# Bounds from the two-particle reduced Hamiltonian: 7 electrons in 5 orbitals of Cl···H···NO with H 1.51 Å from Cl and 1.29 Å from N

The reacting complex Cl···H···NO, with H 1.51 Å from Cl and 1.29 Å from N, in a straight line. It lies in the xy plane. Bond lengths in Å: N–O 1.20. We keep 7 electrons in 5 localized ROHF/def2-SVP orbitals of the doublet, and freeze the other 26. Filled in the mean field: 1 = σ(H–Cl), 2 = pz(Cl), 3 = p(Cl). Half filled: 4 = π*(N–O). Empty: 5 = σ*(Cl–H–N).

H = Σ h_pq E_pq + ½ Σ (pq|rs) (E_pq E_rs − δ_qr E_ps), where E_pq = a†_p↑ a_q↑ + a†_p↓ a_q↓. It is defined by these rounded integrals, in units of 10 millihartree, with h_pq = h_qp and (pq|rs) = (qp|rs) = (rs|pq). Any others are zero.
h11 = −315, h22 = −287, h33 = −287, h44 = −189, h55 = −220, h14 = −24, h15 = −14, h45 = −30
(11|11) = 57, (11|22) = 42, (11|33) = 42, (11|44) = 30, (11|55) = 52, (22|22) = 53, (22|33) = 47, (22|44) = 21, (22|55) = 35, (33|33) = 53, (33|44) = 21, (33|55) = 35, (44|44) = 52, (44|55) = 38, (55|55) = 57
(12|12) = 3, (13|13) = 3, (14|14) = 5, (15|15) = 12, (23|23) = 3, (25|25) = 1, (35|35) = 1, (45|45) = 5
(11|14) = 5, (11|15) = −4, (11|45) = 5, (22|14) = 7, (22|15) = 6, (22|45) = 6, (33|14) = 7, (33|15) = 6, (33|45) = 6, (44|14) = −7, (44|15) = −3, (44|45) = −8, (55|14) = −1, (55|15) = −10, (55|45) = 2
(12|24) = 1, (12|25) = 2, (13|34) = 1, (13|35) = 2, (14|15) = 4, (14|45) = 4, (24|25) = 1, (34|35) = 1

Proved bounds are rounded outwards, and the gaps between them come from the printed numbers. Means, estimates and other approximate numbers below are rounded one at a time, so a list of them can miss its exact total in the last digit, and one that shows as zero may just be small. The bounds and gains that are used to compare choices come from unrounded coefficients, so a proof with rounded ones can differ from them. Choices that are combined are tuned again together, so their gains do not simply add.

The aim is to bound the lowest energy E of 7 electrons from below, with a proof that diagonalizes only a two-particle matrix.

## A trial state

H is small enough to diagonalize numerically, so we use the ground state and its energy to choose a short trial state, allowing up to nine configurations and 36 determinants in all. For an upper bound, mix these configurations, where |222↑0⟩ means a†_1↑ a†_1↓ a†_2↑ a†_2↓ a†_3↑ a†_3↓ a†_4↑ acting on the vacuum, and so on:
φ1 = |222↑0⟩
φ2 = |022↑2⟩
φ3 = |↑22↓↑⟩ − |↓22↑↑⟩
φ4 = |0222↑⟩
The determinant |222↑0⟩ has the energy −2·315 − 2·287 − 2·287 − 189 + 57 + 53 + 53 + 4·42 + 4·42 + 2·30 + 4·47 + 2·21 + 2·21 − 2·3 − 2·3 − 5 − 2·3 = −1159. By the Slater–Condon rules, the lower triangle of ⟨φi|H + 1159|φj⟩ is
φ1: 0
φ2: 12, 158
φ3: 9, 3, 151
φ4: −4, 14, −12, 130
Take ψ = 50 φ1 − 4 φ2 − 3 φ3 + 2 φ4. Then ⟨ψ|H + 1159|ψ⟩ = −3901 and ⟨ψ|ψ⟩ = 2538, so E ≤ −1159 − 3901/2538 ≤ −1160.53.

## Putting every pair in the lowest pair state

Each of N particles belongs to N − 1 pairs, so H is the sum over all pairs of M/(N − 1), where M = h(1) + h(2) + (N − 1) v(1, 2) is Coleman's reduced Hamiltonian for two particles, and v is the repulsion. If M's lowest eigenvalue is m, then M − m is a sum of projectors on pair states, each of which contributes the square of an operator that removes a pair. There are N(N − 1)/2 pairs, so E ≥ N m/2.

Write s12 for the singlet pair state of orbitals 1 and 2, t12 for their triplets, and so on. The diagonal of M is 2 h_pp + (N − 1)(pp|pp) for s_pp, and h_pp + h_qq + (N − 1)((pp|qq) ± (pq|pq)) for s_pq and t_pq. All eigenvalues below include the off-diagonal elements too, and were bounded in exact arithmetic.

With N = 7 electrons, the diagonal is
s11 −288, s12 −332, s13 −332, s14 −294, s15 −151, s22 −256, s23 −274, s24 −350, s25 −291, s33 −256, s34 −350, s35 −291, s44 −66, s45 −151, s55 −98
t12 −368, t13 −368, t14 −354, t15 −295, t23 −310, t24 −350, t25 −303, t34 −350, t35 −303, t45 −211
Its lowest singlet and triplet eigenvalues are at least −368.3 and −375.59, so E ≥ −3.5·375.59 = −1314.565.

The same can be done with the 3 holes. The completely filled state has the energy −938. Holes repel each other as electrons do, and their one-particle matrix is minus the Fock matrix of that state, h′_pq = −h_pq − Σ_r (2 (pq|rr) − (pr|rq)):
h′11 = −51, h′22 = −49, h′33 = −49, h′44 = −73, h′55 = −138, h′14 = 2, h′15 = 18, h′45 = 8

With N = 3 holes, the diagonal is
s11 12, s12 −10, s13 −10, s14 −54, s15 −61, s22 8, s23 2, s24 −80, s25 −115, s33 8, s34 −80, s35 −115, s44 −42, s45 −125, s55 −162
t12 −22, t13 −22, t14 −74, t15 −109, t23 −10, t24 −80, t25 −119, t34 −80, t35 −119, t45 −145
Its lowest singlet and triplet eigenvalues are at least −172.19 and −145.24, so E ≥ −938 − 1.5·172.19 = −1196.285.

Holes do better, so go on with holes. The bound is still about 35.8 below the upper bound.

## Limits on how the pairs can be distributed

From now on let s12 and t12 also stand for the mean numbers of hole pairs in those states, and n1 for the mean number of holes in orbital 1. Counting pairs gives 2 n1 = 2 s11 + Σ_q (s1q + t1q), over q ≠ 1. The bound lets all 3 pairs sit in one state, which fermions can't do. None of these quantities can be negative:
- 1.5 − Σ s, summed over all singlet states, which is half the excess of the total spin squared over its least value.
- 1 − n_p + s_pp, 2 − n_p − n_q + 2 s_pq and 6 − 3 n_p − 3 n_q + 2 t_pq, from squaring the operators that add a pair of holes (the D condition).
- n_p − 2 s_pp, n_p + s_pq − t_pq and 3 n_p − 3 s_pq − t_pq, from squaring the operators that flip a spin in p, or move a particle from p to q without or with a spin matrix (the G condition).
Subtracting any positive multiples of them from H only lowers it, and changes only the diagonal of M and a constant. Subtracting x s_pq or x t_pq lowers that element by 2x, and subtracting x n_p lowers each element by x for each of its particles in p.

Optimizing all 71 quantities together shows that they could raise the bound to about −1173.82 (computed, not proved), and we look for a short proof that comes close to that. We add a few quantities at a time, and stop when the rest would close little of the gap to the upper bound.

## Round 1

The bound so far would be reached by about these numbers of pairs, after sharing out any under 0.1 among the rest:
s45 = 0.38, s55 = 2.62
They imply n ≈ (0.00, 0.00, 0.00, 0.19, 2.81), against (0.02, 0.00, 0.00, 1.00, 1.98) in ψ. That puts more than two holes in orbital 5. By itself a quantity can help only if it is negative for these numbers, and it can be used most heavily if it is nearly zero in ψ. Each table has a selection of the quantities not yet subtracted. Of those that are clearly negative, it has up to seven that are most negative compared with their effect on M, and any with Σ s. Of those that are clearly positive, it has the one that is smallest in ψ. The last column is what each quantity would add alone, with the best multiples (computed, not proved).

| quantity | for these numbers | in ψ | gain |
| --- | --- | --- | --- |
| 1.5 − Σ s | −1.50 | 0.00 | 20.2 |
| 1 − n4 + s44 | 0.81 | 0.00 | 0.0 |
| n5 − 2 s55 | −2.43 | 0.01 | 21.2 |
| 2 − n1 − n5 + 2 s15 | −0.81 | 0.00 | 15.0 |
| 6 − 3 n1 − 3 n5 + 2 t15 | −2.43 | 0.01 | 19.7 |
| 2 − n2 − n5 + 2 s25 | −0.81 | 0.02 | 8.3 |
| 6 − 3 n2 − 3 n5 + 2 t25 | −2.43 | 0.06 | 17.3 |
| 6 − 3 n4 − 3 n5 + 2 t45 | −3.00 | 0.03 | 19.7 |

Optimizing these together, and leaving out those that add little, leads us to subtract
4.1(1.5 − Σ s) + 8(n5 − 2 s55)

This leaves the constant 6.15 to pay, and the diagonal of M becomes
s11 20.2, s12 −1.8, s13 −1.8, s14 −45.8, s15 −60.8, s22 16.2, s23 10.2, s24 −71.8, s25 −114.8, s33 16.2, s34 −71.8, s35 −114.8, s44 −33.8, s45 −124.8, s55 −137.8
t12 −22, t13 −22, t14 −74, t15 −117, t23 −10, t24 −80, t25 −127, t34 −80, t35 −127, t45 −153
Its lowest singlet and triplet eigenvalues are at least −153.25 and −153.21, so E ≥ −938 − 1.5·153.25 − 6.15 = −1174.025.

## Where the slack is

As we saw, all the quantities together give about −1173.82. They only change the diagonal of M. The full D, Q and G conditions, whose squares also mix different orbitals, would give about −1160.81 with the same limit on the spin (both computed, not proved).

The lower bound is at most 13.50 below the upper bound. Evaluating each nonnegative part in ψ shows where that slack lies.

| part | slack |
| --- | --- |
| 4.1(1.5 − Σ s) | 0.00 |
| 8(n5 − 2 s55) | 0.07 |
| the pairs above the lowest eigenvalue of M | 13.42 |
| rounding of the total and of the rows above | 0.01 |

## Result

So, rounding outwards, −1174.03 ≤ E ≤ −1160.53 is proved for this Hamiltonian. The window is 13.50 wide (about 135 millihartree). Diagonalizing in floating point gives E ≈ −1160.70, which isn't part of the proof.

# The same method for 7 electrons in 5 orbitals of Cl···H···NO with H 1.67 Å from Cl and 1.18 Å from N

The reacting complex Cl···H···NO, with H 1.67 Å from Cl and 1.18 Å from N, in a straight line. It lies in the xy plane. Bond lengths in Å: N–O 1.20. We keep 7 electrons in 5 localized ROHF/def2-SVP orbitals of the doublet, and freeze the other 26. Filled in the mean field: 1 = σ(Cl–H–N), 2 = pz(Cl), 3 = p(Cl). Half filled: 4 = p(Cl) + p(N) − p(O). Empty: 5 = σ*(Cl–H–N).

H = Σ h_pq E_pq + ½ Σ (pq|rs) (E_pq E_rs − δ_qr E_ps), where E_pq = a†_p↑ a_q↑ + a†_p↓ a_q↓. It is defined by these rounded integrals, in units of 10 millihartree, with h_pq = h_qp and (pq|rs) = (qp|rs) = (rs|pq). Any others are zero.
h11 = −293, h22 = −283, h33 = −283, h44 = −200, h55 = −203, h14 = −31, h15 = −9, h45 = −31
(11|11) = 49, (11|22) = 39, (11|33) = 39, (11|44) = 33, (11|55) = 49, (22|22) = 53, (22|33) = 47, (22|44) = 24, (22|55) = 32, (33|33) = 53, (33|44) = 24, (33|55) = 32, (44|44) = 46, (44|55) = 40, (55|55) = 58
(12|12) = 2, (13|13) = 2, (14|14) = 9, (15|15) = 10, (23|23) = 3, (24|24) = 1, (25|25) = 1, (34|34) = 1, (35|35) = 1, (45|45) = 6
(11|14) = 4, (11|15) = −5, (11|45) = 4, (22|14) = 9, (22|15) = 5, (22|45) = 7, (33|14) = 9, (33|15) = 5, (33|45) = 7, (44|14) = −8, (44|45) = −7, (55|14) = −4, (55|15) = −10
(12|24) = 1, (12|25) = 1, (13|34) = 1, (13|35) = 1, (14|15) = 3, (14|45) = 6, (15|45) = −1, (24|25) = 1, (34|35) = 1

The aim is to bound the lowest energy E of 7 electrons from below, with a proof that diagonalizes only a two-particle matrix.

## A trial state

H is small enough to diagonalize numerically, so we use the ground state and its energy to choose a short trial state, allowing up to nine configurations and 36 determinants in all. For an upper bound, mix these configurations, where |222↑0⟩ means a†_1↑ a†_1↓ a†_2↑ a†_2↓ a†_3↑ a†_3↓ a†_4↑ acting on the vacuum, and so on:
φ1 = |222↑0⟩
φ2 = |↑22↑↓⟩ − |↑22↓↑⟩
φ3 = |022↑2⟩
The determinant |222↑0⟩ has the energy −2·293 − 2·283 − 2·283 − 200 + 49 + 53 + 53 + 4·39 + 4·39 + 2·33 + 4·47 + 2·24 + 2·24 − 2·2 − 2·2 − 9 − 2·3 − 1 − 1 = −1126. By the Slater–Condon rules, the lower triangle of ⟨φi|H + 1126|φj⟩ is
φ1: 0
φ2: −10, 153
φ3: 10, 13, 154
Take ψ = 50 φ1 + 4 φ2 − 4 φ3. Then ⟨ψ|H + 1126|ψ⟩ = −3504 and ⟨ψ|ψ⟩ = 2548, so E ≤ −1126 − 3504/2548 ≤ −1127.37.

## Putting every pair in the lowest pair state

All eigenvalues below include the off-diagonal elements too, and were bounded in exact arithmetic.

With N = 7 electrons, the diagonal is
s11 −292, s12 −330, s13 −330, s14 −241, s15 −142, s22 −248, s23 −266, s24 −333, s25 −288, s33 −248, s34 −333, s35 −288, s44 −124, s45 −127, s55 −58
t12 −354, t13 −354, t14 −349, t15 −262, t23 −302, t24 −345, t25 −300, t34 −345, t35 −300, t45 −199
Its lowest singlet and triplet eigenvalues are at least −361.24 and −368.32, so E ≥ −3.5·368.32 = −1289.12.

The same can be done with the 3 holes. The completely filled state has the energy −901. Holes repel each other as electrons do, and their one-particle matrix is minus the Fock matrix of that state, h′_pq = −h_pq − Σ_r (2 (pq|rr) − (pr|rq)):
h′11 = −53, h′22 = −47, h′33 = −47, h′44 = −71, h′55 = −143, h′14 = 8, h′15 = 12, h′45 = 7

With N = 3 holes, the diagonal is
s11 −8, s12 −18, s13 −18, s14 −40, s15 −78, s22 12, s23 6, s24 −68, s25 −124, s33 12, s34 −68, s35 −124, s44 −50, s45 −122, s55 −170
t12 −26, t13 −26, t14 −76, t15 −118, t23 −6, t24 −72, t25 −128, t34 −72, t35 −128, t45 −146
Its lowest singlet and triplet eigenvalues are at least −176.89 and −146.15, so E ≥ −901 − 1.5·176.89 = −1166.335.

Holes do better, so go on with holes. The bound is still about 39.0 below the upper bound.

## Limits on how the pairs can be distributed

From now on let s12 and t12 also stand for the mean numbers of hole pairs in those states, and n1 for the mean number of holes in orbital 1. Counting pairs gives 2 n1 = 2 s11 + Σ_q (s1q + t1q), over q ≠ 1. None of these quantities can be negative:
- 1.5 − Σ s, summed over all singlet states, which is half the excess of the total spin squared over its least value.
- 1 − n_p + s_pp, 2 − n_p − n_q + 2 s_pq and 6 − 3 n_p − 3 n_q + 2 t_pq, from squaring the operators that add a pair of holes (the D condition).
- n_p − 2 s_pp, n_p + s_pq − t_pq and 3 n_p − 3 s_pq − t_pq, from squaring the operators that flip a spin in p, or move a particle from p to q without or with a spin matrix (the G condition).
Subtracting x s_pq or x t_pq lowers that element by 2x, and subtracting x n_p lowers each element by x for each of its particles in p.

Optimizing all 71 quantities together shows that they could raise the bound to about −1137.00 (computed, not proved), and we look for a short proof that comes close to that.

## Round 1

The bound so far would be reached by about these numbers of pairs, after sharing out any under 0.1 among the rest:
s45 = 0.11, s55 = 2.89
They imply n ≈ (0.00, 0.00, 0.00, 0.06, 2.95), against (0.03, 0.00, 0.00, 1.00, 1.97) in ψ. That puts more than two holes in orbital 5. The last column is what each quantity would add alone, with the best multiples (computed, not proved).

| quantity | for these numbers | in ψ | gain |
| --- | --- | --- | --- |
| 1.5 − Σ s | −1.50 | 0.00 | 23.1 |
| 1 − n4 + s44 | 0.95 | 0.00 | 0.0 |
| n5 − 2 s55 | −2.84 | 0.01 | 28.5 |
| 2 − n1 − n5 + 2 s15 | −0.95 | 0.01 | 10.3 |
| 6 − 3 n1 − 3 n5 + 2 t15 | −2.84 | 0.02 | 27.7 |
| 2 − n2 − n5 + 2 s25 | −0.95 | 0.03 | 9.7 |
| 6 − 3 n2 − 3 n5 + 2 t25 | −2.84 | 0.08 | 25.7 |
| 6 − 3 n4 − 3 n5 + 2 t45 | −3.00 | 0.02 | 22.2 |

Optimizing these together, and leaving out those that add little, leads us to subtract
11.7(n5 − 2 s55)

This leaves the constant 0 to pay, and the diagonal of M becomes
s11 −8, s12 −18, s13 −18, s14 −40, s15 −89.7, s22 12, s23 6, s24 −68, s25 −135.7, s33 12, s34 −68, s35 −135.7, s44 −50, s45 −133.7, s55 −146.6
t12 −26, t13 −26, t14 −76, t15 −129.7, t23 −6, t24 −72, t25 −139.7, t34 −72, t35 −139.7, t45 −157.7
Its lowest singlet and triplet eigenvalues are at least −157.93 and −157.85, so E ≥ −901 − 1.5·157.93 = −1137.895.

## Where the slack is

As we saw, all the quantities together give about −1137.00. They only change the diagonal of M. The full D, Q and G conditions, whose squares also mix different orbitals, would give about −1127.71 with the same limit on the spin (both computed, not proved).

The lower bound is at most 10.53 below the upper bound.

| part | slack |
| --- | --- |
| 11.7(n5 − 2 s55) | 0.15 |
| the pairs above the lowest eigenvalue of M | 10.37 |
| rounding of the total and of the rows above | 0.01 |

## Result

So, rounding outwards, −1137.90 ≤ E ≤ −1127.37 is proved for this Hamiltonian. The window is 10.53 wide (about 105 millihartree). Diagonalizing in floating point gives E ≈ −1127.59, which isn't part of the proof.

# The same method for 5 electrons in 5 orbitals of the radical cation of propiolic acid

C₃H₂O₂⁺, the radical cation of propiolic acid (SMILES C#CC(=O)O, with its heavy atoms numbered from the left). Bond lengths in Å: C1–C2 1.21; C1–H6 1.07. We keep 5 electrons in 5 localized ROHF/6-31G orbitals of the doublet, and freeze the other 30. Filled in the mean field: 1 = σ(C1–H6), 2 = p(C1) + p(C2) − p(O4). Half filled: 3 = p(C1) + p(C2) + p(O4). Empty: 4 = π*(C1–C2), 5 = σ*(C1–H6).

H = Σ h_pq E_pq + ½ Σ (pq|rs) (E_pq E_rs − δ_qr E_ps), where E_pq = a†_p↑ a_q↑ + a†_p↓ a_q↓. It is defined by these rounded integrals, in units of 10 millihartree, with h_pq = h_qp and (pq|rs) = (qp|rs) = (rs|pq). Any others are zero.
h11 = −246, h22 = −200, h33 = −196, h44 = −172, h55 = −146, h12 = 1, h14 = 1, h15 = −15, h23 = −8, h24 = −7, h34 = −12, h45 = −3
(11|11) = 71, (11|22) = 22, (11|33) = 30, (11|44) = 43, (11|55) = 66, (22|22) = 46, (22|33) = 41, (22|44) = 32, (22|55) = 20, (33|33) = 41, (33|44) = 39, (33|55) = 28, (44|44) = 52, (44|55) = 39, (55|55) = 69
(12|12) = 1, (13|13) = 2, (14|14) = 4, (15|15) = 16, (23|23) = 18, (24|24) = 6, (34|34) = 10, (35|35) = 1, (45|45) = 2
(11|13) = 1, (11|14) = −1, (11|15) = 3, (11|23) = 11, (11|24) = 5, (11|34) = 12, (22|14) = 1, (22|15) = 4, (22|23) = −11, (22|24) = −1, (22|34) = −6, (33|15) = 6, (33|23) = −2, (33|34) = −2, (44|15) = 9, (44|23) = 13, (44|24) = −2, (44|34) = 2, (55|13) = 1, (55|14) = −1, (55|15) = −4, (55|23) = 10, (55|24) = 5, (55|34) = 11
(12|13) = 1, (12|14) = 1, (12|35) = 1, (12|45) = 1, (13|14) = 2, (13|25) = 1, (13|34) = 1, (13|35) = 1, (13|45) = 2, (14|25) = 1, (14|35) = 2, (14|45) = 2, (15|23) = 3, (15|24) = 2, (15|34) = 3, (23|24) = −3, (23|34) = 4, (24|34) = 6, (25|35) = 1, (25|45) = 1, (35|45) = 1

The aim is to bound the lowest energy E of 5 electrons from below, with a proof that diagonalizes only a two-particle matrix.

## A trial state

H is small enough to diagonalize numerically, so we use the ground state and its energy to choose a short trial state, allowing up to nine configurations and 36 determinants in all. For an upper bound, mix these configurations, where |2↑↓↑0⟩ means a†_1↑ a†_1↓ a†_2↑ a†_3↓ a†_4↑ acting on the vacuum, and so on:
φ1 = |22↑00⟩
φ2 = |02↑02⟩
φ3 = |2↑020⟩
φ4 = |20↑20⟩
φ5 = |2↑↓↑0⟩ − |2↓↑↑0⟩
φ6 = |2↑200⟩
φ7 = |↑↑20↓⟩ + |↑↓20↑⟩ − 2|↓↑20↑⟩
φ8 = 2|↑2↑0↓⟩ − |↑2↓0↑⟩ − |↓2↑0↑⟩
φ9 = |↑↓↑↑↓⟩ − |↑↓↑↓↑⟩ − |↓↑↑↑↓⟩ + |↓↑↑↓↑⟩
The determinant |22↑00⟩ has the energy −2·246 − 2·200 − 196 + 71 + 46 + 4·22 + 2·30 + 2·41 − 2·1 − 2 − 18 = −763. By the Slater–Condon rules, the lower triangle of ⟨φi|H + 763|φj⟩ is
φ1: 0
φ2: 16, 189
φ3: −6, 0, 115
φ4: 6, 0, 33, 144
φ5: 7, 0, −3, −4, 158
φ6: 0, 0, 10, −6, −8, 14
φ7: 9, 6, 0, 0, 3, −9, 681
φ8: −6, 18, 0, 0, 6, 6, 0, 591
φ9: −6, 0, −1, 0, 10, 5, −6, −9, 550
Take ψ = 100 φ1 − 8 φ2 + 8 φ3 − 6 φ4 − 5 φ5 − 11 φ6 − φ7 + φ8 + φ9. Then ⟨ψ|H + 763|ψ⟩ = −28878 and ⟨ψ|ψ⟩ = 10351, so E ≤ −763 − 28878/10351 ≤ −765.78.

## Putting every pair in the lowest pair state

All eigenvalues below include the off-diagonal elements too, and were bounded in exact arithmetic.

With N = 5 electrons, the diagonal is
s11 −208, s12 −354, s13 −314, s14 −230, s15 −64, s22 −216, s23 −160, s24 −220, s25 −266, s33 −228, s34 −172, s35 −226, s44 −136, s45 −154, s55 −16
t12 −362, t13 −330, t14 −262, t15 −192, t23 −304, t24 −268, t25 −266, t34 −252, t35 −234, t45 −170
Its lowest singlet and triplet eigenvalues are at least −380.74 and −382.69, so E ≥ −2.5·382.69 = −956.725.

The same can be done with the 5 holes. The completely filled state has the energy −321. Holes repel each other as electrons do, and their one-particle matrix is minus the Fock matrix of that state, h′_pq = −h_pq − Σ_r (2 (pq|rr) − (pr|rq)):
h′11 = −124, h′22 = −51, h′33 = −90, h′44 = −164, h′55 = −210, h′12 = −1, h′13 = −3, h′14 = 1, h′15 = −19, h′23 = −39, h′24 = −4, h′34 = −22, h′45 = 3

With N = 5 holes, the diagonal is
s11 36, s12 −83, s13 −86, s14 −100, s15 −6, s22 82, s23 95, s24 −63, s25 −181, s33 −16, s34 −58, s35 −184, s44 −120, s45 −210, s55 −144
t12 −91, t13 −102, t14 −132, t15 −134, t23 −49, t24 −111, t25 −181, t34 −138, t35 −192, t45 −226
Its lowest singlet and triplet eigenvalues are at least −231.92 and −236.87, so E ≥ −321 − 2.5·236.87 = −913.175.

Holes do better, so go on with holes. The bound is still about 147.4 below the upper bound.

## Limits on how the pairs can be distributed

From now on let s12 and t12 also stand for the mean numbers of hole pairs in those states, and n1 for the mean number of holes in orbital 1. Counting pairs gives 4 n1 = 2 s11 + Σ_q (s1q + t1q), over q ≠ 1. The bound lets all 10 pairs sit in one state, which fermions can't do. None of these quantities can be negative:
- 4 − Σ s, summed over all singlet states, which is half the excess of the total spin squared over its least value.
- 1 − n_p + s_pp, 2 − n_p − n_q + 2 s_pq and 6 − 3 n_p − 3 n_q + 2 t_pq, from squaring the operators that add a pair of holes (the D condition).
- n_p − 2 s_pp, n_p + s_pq − t_pq and 3 n_p − 3 s_pq − t_pq, from squaring the operators that flip a spin in p, or move a particle from p to q without or with a spin matrix (the G condition).
Subtracting x s_pq or x t_pq lowers that element by 4x, and subtracting x n_p lowers each element by x for each of its particles in p.

Optimizing all 71 quantities together shows that they could raise the bound to about −825.90 (computed, not proved), and we look for a short proof that comes close to that.

## Round 1

The bound so far would be reached by about these numbers of pairs, after sharing out any under 0.1 among the rest:
t25 = 0.44, t35 = 1.39, t45 = 8.17
They imply n ≈ (0.00, 0.11, 0.35, 2.04, 2.50), against (0.01, 0.03, 0.99, 1.98, 1.99) in ψ. That puts more than two holes in orbitals 4 and 5. The last column is what each quantity would add alone, with the best multiples (computed, not proved).

| quantity | for these numbers | in ψ | gain |
| --- | --- | --- | --- |
| 4 − Σ s | 4.00 | 0.00 | 0.0 |
| 1 − n4 + s44 | −1.04 | 0.01 | 24.0 |
| 1 − n5 + s55 | −1.50 | 0.01 | 31.9 |
| 6 − 3 n1 − 3 n5 + 2 t15 | −1.50 | 0.00 | 26.5 |
| 2 − n4 − n5 + 2 s45 | −2.54 | 0.00 | 2.0 |
| n4 + s45 − t45 | −6.13 | 0.01 | 4.8 |
| 3 n4 − 3 s45 − t45 | −2.04 | 0.04 | 26.7 |
| n5 + s45 − t45 | −5.67 | 0.02 | 4.4 |

Optimizing these together, and leaving out those that add little, leads us to subtract
2.1(4 − Σ s) + 38.8(1 − n5 + s55) + 16.4(6 − 3 n1 − 3 n5 + 2 t15) + 1.9(n5 + s45 − t45)

This leaves the constant 145.6 to pay, and the diagonal of M becomes
s11 142.8, s12 −25.4, s13 −28.4, s14 −42.4, s15 137.7, s22 90.4, s23 103.4, s24 −54.6, s25 −86.5, s33 −7.6, s34 −49.6, s35 −89.5, s44 −111.6, s45 −123.1, s55 −118.6
t12 −41.8, t13 −52.8, t14 −82.8, t15 −129.9, t23 −49, t24 −111, t25 −94.9, t34 −138, t35 −105.9, t45 −132.3
Its lowest singlet and triplet eigenvalues are at least −146.08 and −146.16, so E ≥ −321 − 2.5·146.16 − 145.6 = −832.

## Where the slack is

As we saw, all the quantities together give about −825.90. They only change the diagonal of M. The full D, Q and G conditions, whose squares also mix different orbitals, would give about −766.95 with the same limit on the spin (both computed, not proved).

The lower bound is at most 66.22 below the upper bound.

| part | slack |
| --- | --- |
| 2.1(4 − Σ s) | 0.00 |
| 38.8(1 − n5 + s55) | 0.24 |
| 16.4(6 − 3 n1 − 3 n5 + 2 t15) | 0.02 |
| 1.9(n5 + s45 − t45) | 0.05 |
| the pairs above the lowest eigenvalue of M | 65.90 |
| rounding of the total and of the rows above | 0.01 |

## Result

So −832.00 ≤ E ≤ −765.78 is proved for this Hamiltonian. The window is 66.22 wide (about 662 millihartree). Diagonalizing in floating point gives E ≈ −766.27, which isn't part of the proof.